Frustrating spins 1 and 5/2 on a 6-site fragment of the face-centred cubic lattice

Sites 1, 2, 3, 4 have spin s = 5/2; sites 5, 6 have spin s = 1. H = Σ J Sᵢ·Sⱼ over 10 bonds:
J = 1 on 1–2, 1–3, 2–5, 3–6, 4–5, 4–6
J = x on 2–3, 2–4, 3–4, 5–6
As x rises from 0, bound the first point x* at which the ground state's total spin changes.

Bounds are rounded outwards (lower ones down, upper ones up), and the intercepts and slopes of the states' lines are rounded up. Percentages come from the printed bounds.

Write H = A + xB. For x ≤ 0, Lieb–Mattis applies to the sublattices {1,5,6} and {2,3,4}, of spins 5/2 + 2×1 = 9/2 and 3×5/2 = 15/2, so S = 3. Let E be the lowest energy with S = 3, and F that of the other 12 sectors. Certified diagonalization (<0.1 s) gives, at x = 0:
S | multiplets | energy ≥ | slope ⟨B⟩ ≤
0 | 42 | −21.181 | −1.580
1 | 117 | −23.004 | 3.780
2 | 171 | −24.791 | 10.479
3 | 198 | −26.563 | 18.520
4 | 198 | −23.899 | 18.445
5 | 175 | −20.534 | 18.445
6 | 137 | −16.467 | 18.515
The 6 sectors left out have energy ≥ −11.704.

Split B into solvable pieces, with S(…) summing spins:
  0.5 S(2,3,4)² ≥ 0.5×(1/2)×(3/2) = 0.375
  S₅·S₆ ≥ −1×(1 + 1) = −2
Subtract the squares' s(s+1) terms, 1.5×8.75 = 13.125. So B ≥ 0.375 − 2 − 13.125 = −14.75. By Weyl, F ≥ −24.791 − 14.75x while E's state at x = 0 gives E ≤ −26.562 + 18.52x, so x* ≥ 1.771/33.27 ≥ 0.0532.

E and F are concave, so they lie above their chords and below their states' lines ⟨A⟩ + x⟨B⟩. The spin holds while one of E's lines is under F's chords, and has changed once one of F's lines is under E's chords. A coarse scan first finds the spin changed at x = 0.5, so start there.
x = 0.5: E ≥ −19.181 with line −17.601 − 3.156x, and F ≥ −22.763 (S = 0) with line −19.21 − 7.104x.
  −26.562 + 18.52x minus F's chord is −1.771 at 0 and 5.461 at 0.5, so x* ≥ 0.5×1.771/7.232 ≥ 0.12.
  −19.21 − 7.104x minus E's chord is 7.353 at 0 and −3.581 at 0.5, so x* ≤ 0.5×7.353/10.934 ≤ 0.34.
x = 0.2: E ≥ −22.946 with line −26.442 + 17.486x, and F ≥ −22.793 (S = 2) with line −24.663 + 9.352x.
  [0, 0.2] is safe: at worst, at 0.2, −22.944 < −22.793.
  −26.442 + 17.486x minus F's chord is −0.1518 at 0.2 and 5.064 at 0.5, so x* ≥ 0.2 + 0.3×0.1518/5.2158 ≥ 0.208.
  −24.663 + 9.352x minus E's chord is 0.1534 at 0.2 and −0.806 at 0.5, so x* ≤ 0.2 + 0.3×0.1534/0.9594 ≤ 0.248.
x = 0.27: E ≥ −21.746 with line −26.257 + 16.711x, and F ≥ −22.162 (S = 2) with line −24.498 + 8.656x.
  −26.442 + 17.486x minus F's chord is −0.1518 at 0.2 and 0.44122 at 0.27, so x* ≥ 0.2 + 0.07×0.1518/0.59302 ≥ 0.2179.
  −24.663 + 9.352x minus E's chord is 0.1534 at 0.2 and −0.39196 at 0.27, so x* ≤ 0.2 + 0.07×0.1534/0.54536 ≤ 0.2197.
x = 0.219: E ≥ −22.6144 with line −26.4058 + 17.3126x, and F ≥ −22.6169 (S = 2) with line −24.6286 + 9.1862x.
  −26.4058 + 17.3126x minus F's chord is −0.15028 at 0.2 and 0.0025594 at 0.219, so x* ≥ 0.2 + 0.019×0.15028/0.1528394 ≥ 0.2186.
  −24.6286 + 9.1862x minus E's chord is 0.15464 at 0.2 and −0.0024222 at 0.219, so x* ≤ 0.2 + 0.019×0.15464/0.1570622 ≤ 0.2188.

So 0.2186 ≤ x* ≤ 0.2188. The width is 0.091% of the lower end, and Weyl's bound reached 24% of that end. To first order in x, S = 2 would cross at (−24.791 + 26.563)/(18.52 − 10.479) ≈ 0.220. Classical spins start to cant near 0.200. Further diagonalization finds a ground state with S = 2 at x = 0.22; S = 0 at x = 0.5; S = 1 at x = 1, 1.5 and 2; S = 2 at x = 3, 5 and 10.